Both bounds from the moments of r₁₂: masses 3 and 1 with the repulsion e^(−r/4)/(6r)

In the 3D continuum, two particles around a fixed centre have, in scaled units,
H = p₁²/6 + p₂²/2 − 1/r₁ − 1/r₂ + V, with V = e^(−r₁₂/4)/(6r₁₂).
Bound the lowest energy E.

Final and intermediate bounds are rounded outwards (lower ones down, upper ones up), with their terms rounded in the safe direction and Δ down. Gaps come from the printed bounds.

1. The bare state. Without V the ground state is φ = exp(−3r₁ − r₂), at −2, and the next level is 3/8 higher. That alone gives E ≥ −2. Convolving the two clouds gives u = r₁₂ the density −(81u/64 − 81u²/16)e^(−2u) + (81u/64 + 27u²/16)e^(−6u), so
⟨u⟩ = 205/128, ⟨u²⟩ = 10/3, ⟨u³⟩ = 9851/1152, ⟨u⁴⟩ = 235/9;
⟨ue^(u/4)⟩ ≈ 2.788924, ⟨u²e^(u/4)⟩ ≈ 6.606357, ⟨u³e^(u/4)⟩ ≈ 19.31015, ⟨u⁴e^(u/4)⟩ ≈ 67.23801, ⟨u⁵e^(u/4)⟩ ≈ 271.9448;
⟨e^(−u/4)/u⟩ = 0.6832, ⟨e^(−u/4)⟩ ≈ 0.6851129, ⟨ue^(−u/4)⟩ ≈ 0.9799665, ⟨u²e^(−u/4)⟩ ≈ 1.819923, ⟨u³e^(−u/4)⟩ ≈ 4.162047.

2. Lower bounds. For any f(u), write ⟨f⟩φ as fφ plus a part orthogonal to φ. A state's overlap with the first is limited by its ⟨V⟩, and with the second by its excitation energy, through Cauchy–Schwarz. So E ≥ −2 + Δ whenever 0 < Δ < 3/8 and ⟨f⟩²/Δ ≥ ⟨f²/V⟩ + Var f/(3/8 − Δ).
f = 1 is Bazley's choice: ⟨1/V⟩ ≤ 16.734 allows Δ = 0.05975, so E ≥ −1.94025.
f = 1 − 0.23u: f² = 1 − 0.46u + 0.0529u², ⟨f⟩ ≥ 0.63164, ⟨f²/V⟩ ≤ 4.6291 and Var f ≤ 0.04065. As 0.63164²/0.08366 ≥ 4.6291 + 0.04065/(3/8 − 0.08366), E ≥ −1.91634.
f = 1 − 0.43u + 0.047u²: f² = 1 − 0.86u + 0.2789u² − 0.04042u³ + 0.002209u⁴, ⟨f⟩ ≥ 0.46799, ⟨f²/V⟩ ≤ 2.2562 and Var f ≤ 0.04535. As 0.46799²/0.09066 ≥ 2.2562 + 0.04535/(3/8 − 0.09066), E ≥ −1.90934.

3. Upper bounds. The trial state g(u)φ lies ⟨(2/3)g′² + Vg²⟩/⟨g²⟩ above −2.
g = 1: E ≤ −2 + 0.11387 = −1.88613.
g = 1 + 0.12u: g² = 1 + 0.24u + 0.0144u² and g′² = 0.0144, so E ≤ −2 + (0.0096 + 0.14363)/1.4323 ≤ −1.89301.
A quadratic term would gain less than 0.0002 (uncertified).

Result: −1.90934 ≤ E ≤ −1.89301. Relative to the trial energy's rise above step 1, 0.10699, the gaps are 44.2% (constant f), 21.8% (linear f) and 15.3% (quadratic f).

Second case. Two particles around a fixed centre have, in scaled units,
H = p₁²/6 + p₂²/2 − 1/r₁ − 1/r₂ + V, with V = e^(−r₁₂/4)/(10r₁₂).

1. The bare state. As in the last case.

2. Lower bounds. Now E ≥ −2 + Δ whenever 0 < Δ < 3/8 and ⟨f⟩²/Δ ≥ ⟨f²/V⟩ + Var f/(3/8 − Δ).
f = 1 is Bazley's choice: ⟨1/V⟩ ≤ 27.890 allows Δ = 0.03585, so E ≥ −1.96415.
f = 1 − 0.24u: f² = 1 − 0.48u + 0.0576u², ⟨f⟩ ≥ 0.61562, ⟨f²/V⟩ ≤ 7.3014 and Var f ≤ 0.04426. As 0.61562²/0.05095 ≥ 7.3014 + 0.04426/(3/8 − 0.05095), E ≥ −1.94905.
f = 1 − 0.45u + 0.05u²: f² = 1 − 0.9u + 0.3025u² − 0.045u³ + 0.0025u⁴, ⟨f⟩ ≥ 0.44596, ⟨f²/V⟩ ≤ 3.3868 and Var f ≤ 0.04852. As 0.44596²/0.05619 ≥ 3.3868 + 0.04852/(3/8 − 0.05619), E ≥ −1.94381.

3. Upper bounds. The trial state g(u)φ lies ⟨(2/3)g′² + Vg²⟩/⟨g²⟩ above −2.
g = 1: E ≤ −2 + 0.06832 = −1.93168.
g = 1 + 0.07u: g² = 1 + 0.14u + 0.0049u² and g′² = 0.0049, so E ≤ −2 + (0.003267 + 0.078392)/1.2405 ≤ −1.93417.
A quadratic term would gain less than 0.0002 (uncertified).

Result: −1.94381 ≤ E ≤ −1.93417. Relative to the trial energy's rise above step 1, 0.06583, the gaps are 45.5% (constant f), 22.6% (linear f) and 14.6% (quadratic f).

Third case. Two particles around a fixed centre have, in scaled units,
H = p₁²/6 + p₂²/2 − 1/r₁ − 1/r₂ + V, with V = e^(−r₁₂/4)/(20r₁₂).

1. The bare state. As in the last case.

2. Lower bounds. Now E ≥ −2 + Δ whenever 0 < Δ < 3/8 and ⟨f⟩²/Δ ≥ ⟨f²/V⟩ + Var f/(3/8 − Δ).
f = 1 is Bazley's choice: ⟨1/V⟩ ≤ 55.779 allows Δ = 0.01792, so E ≥ −1.98208.
f = 1 − 0.24u: f² = 1 − 0.48u + 0.0576u², ⟨f⟩ ≥ 0.61562, ⟨f²/V⟩ ≤ 14.603 and Var f ≤ 0.04426. As 0.61562²/0.02572 ≥ 14.603 + 0.04426/(3/8 − 0.02572), E ≥ −1.97428.
f = 1 − 0.46u + 0.052u²: f² = 1 − 0.92u + 0.3156u² − 0.04784u³ + 0.002704u⁴, ⟨f⟩ ≥ 0.43661, ⟨f²/V⟩ ≤ 6.4807 and Var f ≤ 0.04945. As 0.43661²/0.02878 ≥ 6.4807 + 0.04945/(3/8 − 0.02878), E ≥ −1.97122.

3. Upper bounds. The trial state g(u)φ lies ⟨(2/3)g′² + Vg²⟩/⟨g²⟩ above −2.
g = 1: E ≤ −2 + 0.03416 = −1.96584.
g = 1 + 0.03u: g² = 1 + 0.06u + 0.0009u² and g′² = 0.0009, so E ≤ −2 + (0.0006 + 0.036260)/1.0990 ≤ −1.96646.
A quadratic term would gain less than 0.00006 (uncertified).

Result: −1.97122 ≤ E ≤ −1.96646. Relative to the trial energy's rise above step 1, 0.03354, the gaps are 46.6% (constant f), 23.3% (linear f) and 14.2% (quadratic f).